Where Temple's bound loses for ¹Σ⁺, ³Σ⁺ and ³Π in LiH₅⁶⁺ (line, R = 1.5 bohr)

Two electrons move in the continuum around fixed nuclei: Li, H(1), H(2), H(3), H(4) and H(5) lie on a line in that order, with spacing R, where R = 1.5. In atomic units Ĥ = h₁ + h₂ + 1/r₁₂, with h = −∇²/2 − 3/r_Li − 1/r_H(1) − 1/r_H(2) − 1/r_H(3) − 1/r_H(4) − 1/r_H(5). Energies omit the nuclear repulsion, 4·1/1.5 + 3/1.5 + 3·1/3 + 3/3 + 2·1/4.5 + 3/4.5 + 1/6 + 3/6 + 3/7.5 ≈ 8.844. The point group is C∞v, of whose rotations about the z axis only multiples of 45° are used to sort the states. In each of the sectors ¹Σ⁺ (totally symmetric), ³Σ⁺ and ³Π (transforming like x), the levels are E₀ ≤ E₁ ≤ …, with each multiplet counted once. How is a trial function's residual spread over kinetic energy, and what does weighting it gain?

Bounds are rounded outwards (lower ones and ρ down, upper ones up), and gaps and percentages come from the printed numbers. Gaps, w and w·m are rounded up, and shares of ‖r‖² down.

Certified lower bounds on the levels of h include −6.040 (1σ), −3.565 (2σ), −3.133 (3σ), −2.730 (4σ), −2.582 (1π), −2.147 (2π) and −1.830 (3π). Their sums bound the levels of Ĥ, as the repulsion is positive. Bazley's projection, 1/r₁₂ ≥ (Q r₁₂ Q)⁻¹ with Q spanned by the pairs of 24 orbitals, restores part of it:

sector | some low configurations without repulsion | Bazley's E₀ ≥ | Bazley's E₁ ≥
¹Σ⁺ | (1σ)² −12.080, 1σ 2σ −9.605, 1σ 3σ −9.173 | −10.544 | −9.129
³Σ⁺ | 1σ 2σ −9.605, 1σ 3σ −9.173, 1σ 4σ −8.770 | −9.149 | −8.841
³Π | 1σ 1π −8.622, 1σ 2π −8.187, 1σ 3π −7.870 | −8.061 | −7.840

For a normalized ψ of K symmetrized correlated Gaussians, λ = ⟨Ĥ⟩ is an upper bound and r = (Ĥ − λ)ψ is the residual. If λ < ρ ≤ E₁, then (Ĥ − E₀)(Ĥ − ρ) ≥ 0, which gives Temple's E₀ ≥ λ − ‖r‖²/(ρ − λ). Even with half its kinetic energy, h is certified to stay above −13.9. So with T the electrons' kinetic energy and any s > 0, Ĥ + c ≥ (T + s)/2 for c = 27.8 + s/2. Dividing the product by Ĥ + c discounts the residual's short wavelengths, and gives the weighted bound E₀ ≥ λ − μ(ρ + c)/(ρ − λ) for a certified μ ≥ 2⟨r|(T + s)⁻¹|r⟩. Both norms are rounded up far enough to cover the rounding of λ.

Both norms come from m(t) = ⟨r|exp(−tT)|r⟩, in which kinetic energies above about 1/t are damped: ‖r‖² = m(0), and μ must be at least 2∫exp(−st)m(t)dt over t > 0. That integrand is convex, so trapezoids overestimate it, and any μ ≥ Σ w·m will do. The weight w is exp(−st) times the lengths of the intervals beside t, with 2/s for the unbounded one. Each sector's first table has m for several bases, and that sum for the largest, all rounded up. Its second compares some smaller bases' gaps with their error, estimated by the height δ of their λ above the best one.

¹Σ⁺ has ρ = −9.129, s = 10 and c = 32.8:

t | m, K = 16 | m, K = 64 | m, K = 256 | w | w·m
0 | 6.33 | 1.14 | 0.299 | 2.00×10⁻⁷ | 5.98×10⁻⁸
2×10⁻⁷ | not computed | not computed | 0.0357 | 1.00×10⁻⁶ | 3.57×10⁻⁸
1×10⁻⁶ | not computed | not computed | 0.00498 | 4.80×10⁻⁶ | 2.40×10⁻⁸
5×10⁻⁶ | not computed | 0.116 | 0.000939 | 1.90×10⁻⁵ | 1.79×10⁻⁸
2×10⁻⁵ | not computed | 0.0472 | 0.000336 | 9.50×10⁻⁵ | 3.20×10⁻⁸
0.0001 | 1.08 | 0.0158 | 0.000114 | 0.000480 | 5.48×10⁻⁸
0.0005 | 0.411 | 0.00463 | 4.04×10⁻⁵ | 0.00190 | 7.68×10⁻⁸
0.002 | 0.161 | 0.00146 | 1.49×10⁻⁵ | 0.00932 | 1.39×10⁻⁷
0.01 | 0.0342 | 0.000364 | 3.28×10⁻⁶ | 0.0435 | 1.43×10⁻⁷
0.05 | 0.00642 | 6.40×10⁻⁵ | 4.31×10⁻⁷ | 0.116 | 5.00×10⁻⁸
0.2 | 0.00127 | 1.01×10⁻⁵ | 4.45×10⁻⁸ | 0.0474 | 2.11×10⁻⁹

The sum is at most 6.36×10⁻⁷. With μ = 6.36×10⁻⁷ and λ = −10.3778061 the gap is 6.36×10⁻⁷·23.671/1.2488061 ≤ 0.0000121, against Temple's 0.299/1.2488061 ≤ 0.240. So E₀ ∈ [−10.3778182, −10.3778061].

K | λ | δ | ‖r‖² | μ | Temple gap/δ | weighted gap/δ
1 | −9.585 | 0.793 | 39.8 | 1.17 | 110 | 77
2 | −10.166 | 0.212 | 35.6 | 0.369 | 162 | 40
4 | −10.316 | 0.0618 | 23.1 | 0.107 | 315 | 35
8 | −10.362 | 0.0158 | 13.3 | 0.0281 | 683 | 34

³Σ⁺ has ρ = −8.841, s = 10 and c = 32.8:

t | m, K = 16 | m, K = 64 | m, K = 256 | w | w·m
0 | 8.31 | 2.38 | 0.458 | 5.00×10⁻⁶ | 2.29×10⁻⁶
5×10⁻⁶ | not computed | not computed | 0.0332 | 2.00×10⁻⁵ | 6.64×10⁻⁷
2×10⁻⁵ | not computed | not computed | 0.0133 | 9.50×10⁻⁵ | 1.27×10⁻⁶
0.0001 | not computed | 0.259 | 0.00406 | 0.000480 | 1.95×10⁻⁶
0.0005 | 1.50 | 0.107 | 0.00117 | 0.00190 | 2.23×10⁻⁶
0.002 | 0.708 | 0.0381 | 0.000386 | 0.00932 | 3.60×10⁻⁶
0.01 | 0.250 | 0.00982 | 0.000103 | 0.0435 | 4.49×10⁻⁶
0.05 | 0.0536 | 0.00197 | 1.98×10⁻⁵ | 0.116 | 2.30×10⁻⁶
0.2 | 0.0106 | 0.000323 | 2.72×10⁻⁶ | 0.0474 | 1.29×10⁻⁷

The sum is at most 1.90×10⁻⁵. With μ = 1.90×10⁻⁵ and λ = −9.14016 the gap is 1.90×10⁻⁵·23.959/0.29916 ≤ 0.00153, against Temple's 0.458/0.29916 ≤ 1.54. So E₀ ∈ [−9.14169, −9.14016].

K | λ | δ | ‖r‖² | μ | Temple gap/δ | weighted gap/δ
4 | −8.965 | 0.175 | 16.9 | 0.142 | 779 | 157
8 | −9.073 | 0.0672 | 13.6 | 0.0788 | 872 | 121
16 | −9.118 | 0.0222 | 8.31 | 0.0313 | 1351 | 122

³Π has ρ = −7.84, s = 10 and c = 32.8 (its Gaussians also reach ³Φ, which Bazley's bound puts above −7.620):

t | m, K = 8 | m, K = 32 | m, K = 128 | w | w·m
0 | 11.4 | 3.90 | 0.688 | 2.00×10⁻⁵ | 1.38×10⁻⁵
2×10⁻⁵ | not computed | not computed | 0.0456 | 0.000100 | 4.56×10⁻⁶
0.0001 | not computed | 0.621 | 0.0159 | 0.000480 | 7.64×10⁻⁶
0.0005 | 2.76 | 0.203 | 0.00609 | 0.00190 | 1.16×10⁻⁵
0.002 | 0.837 | 0.0737 | 0.00264 | 0.00932 | 2.47×10⁻⁵
0.01 | 0.245 | 0.0228 | 0.000820 | 0.0435 | 3.57×10⁻⁵
0.05 | 0.0802 | 0.00603 | 0.000182 | 0.116 | 2.12×10⁻⁵
0.2 | 0.0206 | 0.00111 | 3.19×10⁻⁵ | 0.0474 | 1.52×10⁻⁶

The sum is at most 0.000121. With μ = 0.000121 and λ = −8.0462 the gap is 0.000121·24.96/0.2062 ≤ 0.0147, against Temple's 0.688/0.2062 ≤ 3.34. So E₀ ∈ [−8.0609, −8.0462].

K | λ | δ | ‖r‖² | μ | Temple gap/δ | weighted gap/δ
4 | −7.944 | 0.102 | 16.5 | 0.0914 | 1555 | 215
8 | −8.004 | 0.0422 | 11.4 | 0.0398 | 1647 | 144

At most 2.72 m(t) of ‖r‖² can lie at kinetic energies T < 1/t, so the rest lies higher. That share is shown for the largest basis, using a lower bound on its ‖r‖². The table also gives the factors by which the error and the two norms fall as K grows, and the enclosure's width relative to the ionization energy (the ion's ground energy, from a separate trial function, less this level's upper bound: −6.037 + 10.377 = 4.340 for ¹Σ⁺, −6.037 + 9.140 = 3.103 for ³Σ⁺, −6.037 + 8.046 = 2.009 for ³Π).

sector | share of ‖r‖² | K | δ falls by | μ by | ‖r‖² by | width | seconds for the largest basis
¹Σ⁺ | 1 − 2.72·0.00498/0.297 ≥ 95% at T > 1000000 | 2 → 8 | 13 | 13 | 2.7 | 0.00028% | 88
³Σ⁺ | 1 − 2.72·0.0332/0.456 ≥ 80% at T > 200000 | 4 → 16 | 7.9 | 4.5 | 2.0 | 0.049% | 71
³Π | 1 − 2.72·0.0456/0.687 ≥ 81% at T > 50000 | 4 → 8 | 2.4 | 2.3 | 1.4 | 0.73% | 36